BeB⁸⁺ at a bond length of 0.5, 4pπ state: a lower bound for an excited state, by cutting at its nodes

An electron moves around two fixed nuclei on the z axis: A, of charge 5, at z = −0.25, and B, of charge 4, at z = 0.25. The boron nucleus is A, not B. The electron's distances are a from A and b from B. In atomic units, without the constant Coulomb energy between A and B,
  H = −∇²/2 + V, with V = −5/a − 4/b.
Use the prolate spheroidal coordinates λ = 2(a + b) and μ = 2(a − b), and let p = λ² − μ², so that λ ≥ 1, −1 ≤ μ ≤ 1 and V = 4μ/p − 36λ/p. The eigenfunctions with angular momentum 1 about the axis can be taken to be (x + iy) times a function of λ times a function of μ. E is the energy of the one with two nodes in λ and no nodes in μ, named here by its united-atom limit. Numerically, E ≈ −2.31975 (computed). The task is to prove E ≥ −2.323 without a basis set.

With the factor x + iy taken out, 0.125p(H + 2.323) acts as the sum of
  L = −(λ² − 1)∂²/∂λ² − 4λ∂/∂λ + 0.290375λ² − 4.5λ and
  M = −(1 − μ²)∂²/∂μ² + 4μ∂/∂μ + 0.5μ − 0.290375μ².
Let F be L's eigenvalue with two nodes, and G be M's with no nodes. If −2.323 is replaced by a higher energy, F + G falls, because p > 0, and it vanishes at E. So the claim is that F + G ≥ 0. Numerically F ≈ 0.0861 and G ≈ −0.0713, so the two lower bounds can afford to lose 0.0148 between them.

To bound an eigenvalue with n nodes, cut the range at any n points. Vanishing there is n conditions, so by the min–max principle the eigenvalue is at least the lowest of the pieces' own lowest eigenvalues, for functions that vanish at the cuts. Nothing is lost if the cuts are at the true nodes. By Barta's inequality, a piece's lowest eigenvalue is at least the infimum of w = Lφ/φ, or Mφ/φ, for any smooth φ that is positive inside it. Take φ to be exp(−S) times a factor that vanishes at the cuts, with separate coefficients in S on each piece. Each round works on one variable, and first tries moving its cuts, if any are free to move. If there are none, or that wins back too little of the loss, it adds a term instead. The terms to try are drawn at random from a short list, with some constants sized from the computed mean of λ on its outermost piece. They are judged by the total over the pieces, since moving the cuts can share out a gain. Optimized values are only computed. The losses come from the printed numbers, as does the final percentage, which is rounded up.

A hydrogen-like 4p orbital with this energy has its radial nodes at r ≈ 0.641 and 1.68. At that distance from the axis in the midplane, λ = √(1 + 16r²), so first cut at λ = 2.8 and 6.8. With only λ in S, some piece has no bound (computed), so include ln(λ) too.
On 1 ≤ λ ≤ 2.8, with φ = (2.8 − λ) exp(−αλ − β ln(λ)),
  w = −β(λ² − 1)/λ² + 4β + (4α − 4.5)λ + 0.290375λ² − 2β(λ² − 1)/(λ(2.8 − λ)) − 2α(λ² − 1)/(2.8 − λ) + 4λ/(2.8 − λ) − (β/λ + α)²(λ² − 1).
The best choice is α ≈ 0.796 and β ≈ −0.081, for which inf w ≈ 0.87.
On 2.8 ≤ λ ≤ 6.8, with φ = (6.8 − λ)(λ − 2.8) exp(−αλ − β ln(λ)),
  w = −β(λ² − 1)/λ² + 4β + (4α − 4.5)λ + 0.290375λ² + 2β(9.6 − 2λ)(λ² − 1)/(λ(6.8 − λ)(λ − 2.8)) − (2 + 38.4λ − 10λ²)/((6.8 − λ)(λ − 2.8)) + 2α(9.6 − 2λ)(λ² − 1)/((6.8 − λ)(λ − 2.8)) − (β/λ + α)²(λ² − 1).
The best choice is α ≈ 0.516 and β ≈ 0.148, for which inf w ≈ −0.12.
On λ ≥ 6.8, with φ = (λ − 6.8) exp(−αλ − β ln(λ)),
  w = −β(λ² − 1)/λ² + 4β + (4α − 4.5)λ + 0.290375λ² + 2β(λ² − 1)/(λ(λ − 6.8)) + 2α(λ² − 1)/(λ − 6.8) − 4λ/(λ − 6.8) − (β/λ + α)²(λ² − 1).
The best choice is α ≈ 0.5388 and β ≈ −1.374, for which inf w ≈ −2.18.

μ needs no cut.
On −1 ≤ μ ≤ 1, with φ = exp(−αμ),
  w = −α²(1 − μ²) + (0.5 − 4α)μ − 0.290375μ².
The best choice is α ≈ 0.125, for which inf w ≈ −0.290.

Round 1. The bounds lose 2.3 on F and 0.22 on G, so work on F. The lowest piece is λ ≥ 6.8. A piece's level rises as it shrinks, so adjust the cuts numerically, towards equal bounds. Rounded, the new cuts are at λ = 3.11 and 7.39, and inf w on the pieces is −0.079, −0.038 and −0.053.

Round 2. The bounds lose 0.17 on F and 0.22 on G, so work on G. The best S is about 0.125μ, for which w is −0.24, −0.08, −0.02, −0.06 and −0.19 at μ = −0.9, −0.5, 0, 0.4 and 0.8. Try another term in S:
  term | inf w
  ln(2 + μ) | −0.105
  μ³ | −0.290
  1/(2 + μ) | −0.124
  ln(1 + μ²) | −0.107
Keep ln(2 + μ), so that S = αμ + β ln(2 + μ).

Round 3. The bounds lose 0.17 on F and 0.034 on G, so work on F. An attempt to move the cuts gains little. The piece whose bound is furthest below its own computed level is λ ≥ 7.39, where the best S is about 0.5388λ − 1.54 ln(λ), for which w is 15.88, 0.58, 0.19, 3.04 and 9.68 at λ = 7.7, 9.4, 13, 21.7 and 38.9. Try another term in S:
  term | inf w on each piece
  1/(1 + λ) | −0.050, −0.038, 0.475
  ln(10 + λ) | −0.025, −0.038, 0.459
  ln(1 + λ) | −0.030, −0.038, 0.481
  1/λ | −0.034, −0.038, 0.485
Keep 1/λ, whose unrounded total is as high as any, so that S = αλ + β ln(λ) + γ/λ.

Round 4. The bounds lose 0.12 on F and 0.034 on G, so work on F. The lowest piece is 3.11 ≤ λ ≤ 7.39. A piece's level rises as it shrinks, so adjust the cuts numerically, towards equal bounds. Rounded, the new cuts are at λ = 3.071 and 7.292, and inf w on the pieces is 0.0742, 0.0741 and 0.0734.

Round 5. The bounds lose 0.013 on F and 0.034 on G, so work on G. The best S is about −0.0114μ + 0.27 ln(2 + μ), for which w is 0.105, −0.097, −0.083, −0.056 and −0.073 at μ = −0.9, −0.5, 0, 0.4 and 0.8. Try another term in S:
  term | inf w
  1/(2 − μ) | −0.0789
  1/(2 + μ) | −0.0853
  ln(1 + μ²) | −0.0915
Keep 1/(2 − μ), so that S = αμ + β ln(2 + μ) + γ/(2 − μ).

Round 6. The bounds lose 0.013 on F and 0.0076 on G, so work on F. An attempt to move the cuts gains little. The piece whose bound is furthest below its own computed level is λ ≥ 7.292, where the best S is about 0.522495λ − 0.673 ln(λ) + 7.7/λ, for which w is 1.337, 0.073, 0.078, 0.580 and 7.880 at λ = 7.6, 9.4, 12.9, 21.6 and 38.8. Try another term in S:
  term | inf w on each piece
  λ² | 0.0857, 0.0742, 0.0734
  ln(1 + λ) | 0.0826, 0.0741, 0.0871
  1/(1 + λ) | 0.0849, 0.0741, 0.0864
  λ³ | 0.0870, 0.0742, 0.0734
On the unbounded piece, λ² or λ³ would send w to −∞, so neither is ever used there, and the last entry in such a row is just the old bound.
Keep 1/(1 + λ), which has the highest total, so that S = αλ + β ln(λ) + γ/λ + δ/(1 + λ).

Round 7. The bounds lose 0.012 on F and 0.0076 on G, so work on F. The lowest piece is 3.071 ≤ λ ≤ 7.292. A piece's level rises as it shrinks, so adjust the cuts numerically, towards equal bounds. Rounded, the new cuts are at λ = 3.07164 and 7.2912, and inf w on the pieces is 0.0831, 0.0831 and 0.0831.

The bounds are now about 0.0831 and −0.0789, whose sum is safely positive. So it is enough to prove F ≥ 0.081 and G ≥ −0.081. On each piece, try subsets of the terms, and keep the fewest that leave room for rounding. Round their coefficients one at a time, optimizing the rest again. With these rounded coefficients, each piece's inequality is one for a polynomial on an interval, and is proved by Bernstein subdivision:
  1 ≤ λ ≤ 3.07164: φ = (3.07164 − λ) exp(−S) with S = 1.111λ − 2.45 ln(λ) − 0.43/λ − 6/(1 + λ) gives w ≥ 0.081
  3.07164 ≤ λ ≤ 7.2912: φ = (7.2912 − λ)(λ − 3.07164) exp(−S) with S = 0.5383λ − 0.17 ln(λ) − 0.08/λ gives w ≥ 0.081
  λ ≥ 7.2912: φ = (λ − 7.2912) exp(−S) with S = 0.5388λ − 1.268 ln(λ) + 19.1/λ − 19/(1 + λ) gives w ≥ 0.081
  −1 ≤ μ ≤ 1: φ = exp(−S) with S = 0.092μ + 0.12 ln(2 + μ) − 0.1/(2 − μ) gives w ≥ −0.081
Hence F + G ≥ 0, and E ≥ −2.323, which is within 0.15% of the computed E.